Local energies for the Ising model in a tilted field on a star with three arms

The bonds ⟨ij⟩ are 1–2, 1–3, 1–4. With Pauli matrices, H = Σ J ZᵢZⱼ − Σ h Xᵢ − Σ b Zᵢ. Enclose the lowest eigenvalue E₀ for
  (a) J = 1; h = 2; b = 2
  (b) J = 1; h = 3; b = 3
  (c) J = −1; h = 2; b = 1

Bounds are rounded outwards (lower ones down, upper ones up). Percentages come from the rounded numbers as printed.

(a) No off-diagonal element is positive, so by Perron–Frobenius some ground state is nonnegative and has every symmetry. Up to the site permutations (2 3 4) and (2 3), the amplitudes (with their weights) are ψ₁ on ↑↑↑↑ (1), ψ₂ on ↓↑↑↑ (1), ψ₃ on ↑↓↑↑ (3), ψ₄ on ↓↓↑↑ (3), ψ₅ on ↑↓↓↑ (3), ψ₆ on ↓↓↓↑ (3), ψ₇ on ↑↓↓↓ (1), ψ₈ on ↓↓↓↓ (1). The weight w counts the configurations that share an amplitude. H is symmetric for the squared norm Σ wψ², and ⟨H⟩ = Σ wψ(Hψ)/Σ wψ². On the amplitudes, H acts as
  (Hψ)₁ = −5ψ₁ − 2ψ₂ − 6ψ₃
  (Hψ)₂ = −2ψ₁ − 7ψ₂ − 6ψ₄
  (Hψ)₃ = −2ψ₁ − 3ψ₃ − 2ψ₄ − 4ψ₅
  (Hψ)₄ = −2ψ₂ − 2ψ₃ − ψ₄ − 4ψ₆
  (Hψ)₅ = −4ψ₃ − ψ₅ − 2ψ₆ − 2ψ₇
  (Hψ)₆ = −4ψ₄ − 2ψ₅ + 5ψ₆ − 2ψ₈
  (Hψ)₇ = −6ψ₅ + ψ₇ − 2ψ₈
  (Hψ)₈ = −6ψ₆ − 2ψ₇ + 11ψ₈
The row sums are −13, −15, −11, −9, −9, −3, −7, 3, so E₀ ≥ −15 (Gershgorin).

For any positive ψ, the lowest level is a weighted average of the entry-by-entry ratios Hψ/ψ, as the overlap of ψ with that nonnegative ground state shows. So the least ratio is a lower bound (Barta), while ⟨H⟩ is an upper bound. ψ = (5, 5, 3, 2, 2, 1, 2, 1) gives Hψ = (−53, −57, −31, −22, −20, −9, −12, 1), with ratios of about −10.6, −11.4, −10.33, −11, −10, −9, −6, 1. The least gives E₀ ≥ −57/5 = −11.4, and ⟨H⟩ = (−265 − 285 − 279 − 132 − 120 − 27 − 24 + 1)/(25 + 25 + 27 + 12 + 12 + 3 + 4 + 1) = −1131/109 ≤ −10.3761.

ψ = (16, 19, 9, 7, 5, 3, 3, 2) gives Hψ = (−172, −207, −93, −75, −53, −27, −31, −2), with ratios of about −10.75, −10.89, −10.33, −10.71, −10.6, −9, −10.33, −1. The least gives E₀ ≥ −207/19 ≥ −10.8948, and ⟨H⟩ = (−2752 − 3933 − 2511 − 1575 − 795 − 243 − 93 − 4)/(256 + 361 + 243 + 147 + 75 + 27 + 9 + 4) = −5953/561 ≤ −10.6114.

Hence −10.8948 ≤ E₀ ≤ −10.6114, a gap of 7.8% of the trial energy's depth below the best unsymmetrized configuration (at −7). Numerically (uncertified) E₀ ≈ −10.6479, so the lower bound has 87% of the slack.

(b) Now
  (Hψ)₁ = −9ψ₁ − 3ψ₂ − 9ψ₃
  (Hψ)₂ = −3ψ₁ − 9ψ₂ − 9ψ₄
  (Hψ)₃ = −3ψ₁ − 5ψ₃ − 3ψ₄ − 6ψ₅
  (Hψ)₄ = −3ψ₂ − 3ψ₃ − ψ₄ − 6ψ₆
  (Hψ)₅ = −6ψ₃ − ψ₅ − 3ψ₆ − 3ψ₇
  (Hψ)₆ = −6ψ₄ − 3ψ₅ + 7ψ₆ − 3ψ₈
  (Hψ)₇ = −9ψ₅ + 3ψ₇ − 3ψ₈
  (Hψ)₈ = −9ψ₆ − 3ψ₇ + 15ψ₈
The row sums are −21, −21, −17, −13, −13, −5, −9, 3, so E₀ ≥ −21.

ψ = (6, 5, 3, 2, 2, 1, 2, 1) gives Hψ = (−96, −81, −51, −32, −29, −14, −15, 0), with ratios −16, −16.2, −17, −16, −14.5, −14, −7.5, 0. The least gives E₀ ≥ −17, and ⟨H⟩ = (−576 − 405 − 459 − 192 − 174 − 42 − 30)/(36 + 25 + 27 + 12 + 12 + 3 + 4 + 1) = −15.65.

ψ = (18, 15, 9, 6, 5, 3, 3, 2) gives Hψ = (−288, −243, −147, −96, −77, −36, −42, −6), with ratios of about −16, −16.2, −16.33, −16, −15.4, −12, −14, −3. The least gives E₀ ≥ −49/3 ≥ −16.3334, and ⟨H⟩ = (−5184 − 3645 − 3969 − 1728 − 1155 − 324 − 126 − 12)/(324 + 225 + 243 + 108 + 75 + 27 + 9 + 4) ≤ −15.9044.

Hence −16.3334 ≤ E₀ ≤ −15.9044, a gap of 6.2% of the trial energy's depth below the best unsymmetrized configuration (at −9). Numerically E₀ ≈ −15.9710, so the lower bound has 84% of the slack.

(c) Now
  (Hψ)₁ = −7ψ₁ − 2ψ₂ − 6ψ₃
  (Hψ)₂ = −2ψ₁ + ψ₂ − 6ψ₄
  (Hψ)₃ = −2ψ₁ − 3ψ₃ − 2ψ₄ − 4ψ₅
  (Hψ)₄ = −2ψ₂ − 2ψ₃ + ψ₄ − 4ψ₆
  (Hψ)₅ = −4ψ₃ + ψ₅ − 2ψ₆ − 2ψ₇
  (Hψ)₆ = −4ψ₄ − 2ψ₅ + ψ₆ − 2ψ₈
  (Hψ)₇ = −6ψ₅ + 5ψ₇ − 2ψ₈
  (Hψ)₈ = −6ψ₆ − 2ψ₇ + ψ₈
The row sums are −15, −7, −11, −7, −7, −7, −3, −7, so E₀ ≥ −15.

ψ = (4, 2, 2, 1, 1, 1, 1, 1) gives Hψ = (−44, −12, −20, −11, −11, −7, −3, −7), with ratios −11, −6, −10, −11, −11, −7, −3, −7. The least gives E₀ ≥ −11, and ⟨H⟩ = (−176 − 24 − 120 − 33 − 33 − 21 − 3 − 7)/(16 + 4 + 12 + 3 + 3 + 3 + 1 + 1) = −417/43 ≤ −9.6976.

ψ = (13, 4, 6, 3, 3, 2, 2, 2) gives Hψ = (−135, −40, −62, −25, −29, −20, −12, −14), with ratios of about −10.38, −10, −10.33, −8.33, −9.67, −10, −6, −7. The least gives E₀ ≥ −135/13 ≥ −10.3847, and ⟨H⟩ = (−1755 − 160 − 1116 − 225 − 261 − 120 − 24 − 28)/(169 + 16 + 108 + 27 + 27 + 12 + 4 + 4) = −3689/367 ≤ −10.0517.

Hence −10.3847 ≤ E₀ ≤ −10.0517, a gap of 11% of the trial energy's depth below the best unsymmetrized configuration (at −7). Numerically E₀ ≈ −10.1329, so the lower bound has 76% of the slack.